Choosing moments to bound the energy of an acyclic C₁₄H₁₆ non-Kekulé diradical in the Pariser–Parr–Pople model

The molecule is C₁₄H₁₆, with the SMILES [CH2]C(=C)C=C(C=C)C(=C)C(=C)C([CH2])=C. Its 14 carbons, numbered in that order, have one π orbital each, and the 13 bonds are 1–2–3, 4–5–6–7, 8–9, 10–11, 12–13, 2–4, 5–8, 8–10, 10–12 and 12–14. The Hamiltonian is H = −t Σ hᵢⱼ + U Σ nᵢ↑nᵢ↓ + Σ Vᵢⱼ(nᵢ − 1)(nⱼ − 1), where hᵢⱼ = Σσ (c†ᵢσ cⱼσ + h.c.) hops along a bond. Here t = 2.4 eV and U = 11.26 eV. The geometry is idealized as flat, with bonds of 1.4 Å and 120° angles; 1–2–4–5, 2–4–5–8, 4–5–6–7, 4–5–8–9, 5–8–10–12 and 8–10–12–13 are trans. The last sum has each pair of atoms once. At r Å apart, Vᵢⱼ is Ohno's form U/√(1 + (Ur/14.4)²) rounded to 0.01 eV, which at the shortest distances gives 7.59 eV at 1.40 Å, 5.25 eV at 2.425 Å and 4.68 eV at 2.80 Å.

E₀ is the lowest energy of this finite lattice model with 14 π electrons. Which of 10 families of constraints raise a lower bound on it most cheaply?

Bounds are rounded outwards (lower ones down, upper ones up), and in the table of candidates, shares between 1.5% and 2% are rounded down. Unless stated otherwise, gaps and percentages come from the printed numbers.

The Hückel levels are ±5.448, ±4.552, ±3.703, ±2.714, ±1.559, ±0.983 and 0 (twice) eV, so 14 free electrons leave an open shell, with two in the two orbitals at 0 eV, at a total of −37.92 eV. With the interaction, the best determinant found, which breaks spin symmetry with |n↑ − n↓| up to 0.72, gives E₀ ≤ −25.0783 eV, and a matrix-product state of bond dimension 200 gives E₀ ≤ −26.8486 eV. Their difference, 1.7703 eV, serves as the correlation energy.

A ground state makes the matrix ⟨A†B⟩ positive semidefinite for A, B in any list of operators, and has ⟨A†(Σnᵢ − 14)⟩ = 0, so the least ⟨H⟩ under these conditions is a lower bound. The first list has 1, cᵢσ, nᵢ, nᵢ↑nᵢ↓, cᵢ↑cᵢ↓, the spins Sᵢ and their adjoints. Averaging over spin rotations and particle–hole conjugation leaves 427 unknown moments, and the bound is −37.9203 eV, which up to rounding is no better than dropping the interaction. No state has the optimal moments found. They make atom 12 empty, single and double with probabilities p₀ = 0.000, p₁ = 1.000 and p₂ = 0.000, for which Cauchy–Schwarz limits √(⟨h₁₀,₁₂⟩² + ⟨h₁₂,₁₃⟩² + ⟨h₁₂,₁₄⟩²) to √(8p₁)(√p₀ + √p₂) = 0.00, yet they have √(0.709² + 1.319² + 1.319²) = 2.00.

At atom 2 the equations of motion are
  [c₂↑, H] = −2.4c₁↑ − 2.4c₃↑ − 2.4c₄↑ + 11.26n₂↓c₂↑ + φc₂↑,
  [n₂↓c₂↑, H] = 11.26n₂↓c₂↑ + φn₂↓c₂↑ − 2.4(n₂↓c₁↑ − S⁻₂c₁↓ + c†₁↓c₂↑c₂↓) − 2.4(n₂↓c₃↑ − S⁻₂c₃↓ + c†₃↓c₂↑c₂↓) − 2.4(n₂↓c₄↑ − S⁻₂c₄↓ + c†₄↓c₂↑c₂↓),
where φ = 7.59(n₁ − 1) + 7.59(n₃ − 1) + 7.59(n₄ − 1) + 5.25(n₅ − 1) + … is the potential of the other atoms.
They suggest some of these 10 candidates, each taken together with adjoints, spin-rotated images and i ↔ j:
- Hubbard operators: nᵢ↓cᵢ↑ on the 14 atoms
- bond hops: c†ᵢσ cⱼσ′ on the 13 bonds
- bond pairs: cᵢσ cⱼσ′ on the 13 bonds
- spin-dressed electrons: Sᶻᵢcⱼ↑ + S⁻ᵢcⱼ↓ on the 13 bonds
- charge-dressed electrons: nᵢcⱼ↑ on the 13 bonds
- exchange operators: Sᵢ·Sⱼ on the 13 bonds
- assisted hops: Σσ (nᵢ,−σ − ½)c†ᵢσ cⱼσ on the 13 bonds
- distant pair dressings: c†ₖ↓cᵢ↑cᵢ↓ on the 17 pairs i, k two bonds apart
- distant pairs: cᵢσ cₖσ′ on the 17 pairs i, k two bonds apart
- three-site density matrices: ρ ⪰ 0 on the 17 connected triples

Each round tries every candidate left. The table gives the share of the remaining gap that it closes, and in brackets the moments that it adds. Of those that close at least 2% and a third of the round's largest share, the best per added moment is kept. A row ends when its family is kept. We stop after six rounds. Figures for sets whose bounds aren't printed use unrounded values.

candidate | round 1 | round 2 | round 3 | round 4 | round 5 | round 6
Hubbard operators | 57% (133)
bond hops | 82% (451) | 63% (451)
bond pairs | 33% (156) | 0% (156) | 18% (122)
spin-dressed electrons | 0% (308) | 16% (451) | 29% (434) | 39% (434)
charge-dressed electrons | 44% (308) | 38% (451) | 16% (434) | 9% (434) | 24% (678) | 20% (610)
exchange operators | 0% (234) | 0% (234) | 1.5% (390) | <0.1% (390) | 1% (356) | 1% (305)
assisted hops | 32% (915) | 0.3% (902) | 8% (868) | 9% (868) | 12% (868) | 13% (732)
distant pair dressings | 0% (492) | 10% (696) | 3% (696) | 2% (696) | 4% (1068) | 2% (1000)
distant pairs | 0% (510) | 0% (476) | 0% (423) | 10% (423) | 14% (423) | 1% (423)
three-site density matrices | 52% (625) | 24% (578) | 29% (493) | 16% (493) | 26% (425)

round | added | moments | largest block | seconds for the kept set | E₀ ≥ | gap/correlation energy
1 | Hubbard operators | 560 | 28 | 0.3 | −31.6301 | 270%
2 | bond hops | 1011 | 28 | 1.3 | −28.6413 | 101%
3 | bond pairs | 1133 | 28 | 1.5 | −28.3181 | 83%
4 | spin-dressed electrons | 1567 | 54 | 3.2 | −27.7471 | 51%
5 | three-site density matrices | 1992 | 54 | 6.3 | −27.5125 | 38%
6 | charge-dressed electrons | 2602 | 80 | 14 | −27.3807 | 30%

The spin-dressed electrons work together with the Hubbard operators: they raise the bound by under 0.001 eV in round 1, but by 0.782 eV in round 2. Once the Hubbard operators are in, the gain from three-site density matrices falls from 5.777 eV to 1.152 eV. Leaving one family out of the final set multiplies its gap by 1.23 (Hubbard operators), 3.5 (bond hops), 1.03 (bond pairs), 2.0 (spin-dressed electrons), 1.29 (three-site density matrices) and 1.25 (charge-dressed electrons).

Here are some uncertified moments of the optima found, beside the trial state's. Some spin correlations are left out.

moment | round 1 | round 2 | round 6 | trial state
⟨n₁↑n₁↓⟩ | 0.077 | 0.097 | 0.102 | 0.105
⟨n₂↑n₂↓⟩ | 0.214 | 0.204 | 0.202 | 0.202
⟨n₃↑n₃↓⟩ | 0.080 | 0.097 | 0.107 | 0.111
⟨n₄↑n₄↓⟩ | 0.177 | 0.160 | 0.172 | 0.172
⟨n₅↑n₅↓⟩ | 0.208 | 0.193 | 0.197 | 0.195
⟨h₁₂⟩ | 1.202 | 1.226 | 1.179 | 1.202
⟨h₂₃⟩ | 1.212 | 1.222 | 1.197 | 1.229
⟨h₂₄⟩ | 0.942 | 0.914 | 0.847 | 0.743
⟨h₄₅⟩ | 1.341 | 1.353 | 1.400 | 1.465
⟨h₅₆⟩ | 0.933 | 0.889 | 0.813 | 0.750
⟨S₁·S₂⟩ | – | – | −0.240 | −0.247
⟨S₂·S₃⟩ | – | – | −0.243 | −0.253
⟨S₂·S₄⟩ | – | – | −0.125 | −0.089
⟨S₄·S₅⟩ | – | – | −0.308 | −0.324

The mean occupations per one-electron orbital, each rounded on its own, are:

level | round 1 | round 2 | round 6 | trial state
−5.448 | 1.997 | 1.990 | 1.974 | 1.970
−4.552 | 1.994 | 1.987 | 1.965 | 1.958
−3.703 | 1.989 | 1.979 | 1.948 | 1.936
−2.714 | 1.970 | 1.962 | 1.932 | 1.930
−1.559 | 1.888 | 1.890 | 1.881 | 1.876
−0.983 | 1.765 | 1.810 | 1.793 | 1.801
0.000 | 1.000 | 1.000 | 1.000 | 1.000
0.983 | 0.235 | 0.190 | 0.207 | 0.199
1.559 | 0.112 | 0.110 | 0.119 | 0.124
2.714 | 0.030 | 0.038 | 0.068 | 0.070
3.703 | 0.011 | 0.021 | 0.052 | 0.064
4.552 | 0.006 | 0.013 | 0.035 | 0.042
5.448 | 0.003 | 0.010 | 0.026 | 0.030

With the multipliers checked in interval arithmetic, the families kept give −27.3807 ≤ E₀ ≤ −26.8486 eV. For the plain Hubbard model on the same graph, in units of t, here is the bracket with the first list and Hubbard operators, and the share of it that one more family closes.

model | Hubbard, U = 1t | Hubbard, U = 2t | Hubbard, U = 4t
E₀ ≤ | −12.854 | −10.493 | −7.240
E₀ ≥ | −13.189 | −11.222 | −8.493
bond hops | 2% | 8% | 13%
bond pairs | 0% | 0% | 0%
spin-dressed electrons | 63% | 61% | 58%
charge-dressed electrons | 16% | 18% | 19%
exchange operators | 0% | 0% | 0%
assisted hops | 0% | 0% | 0%
distant pair dressings | 16% | 7% | 2%
distant pairs | 0% | 0% | 0%
three-site density matrices | 44% | 33% | 30%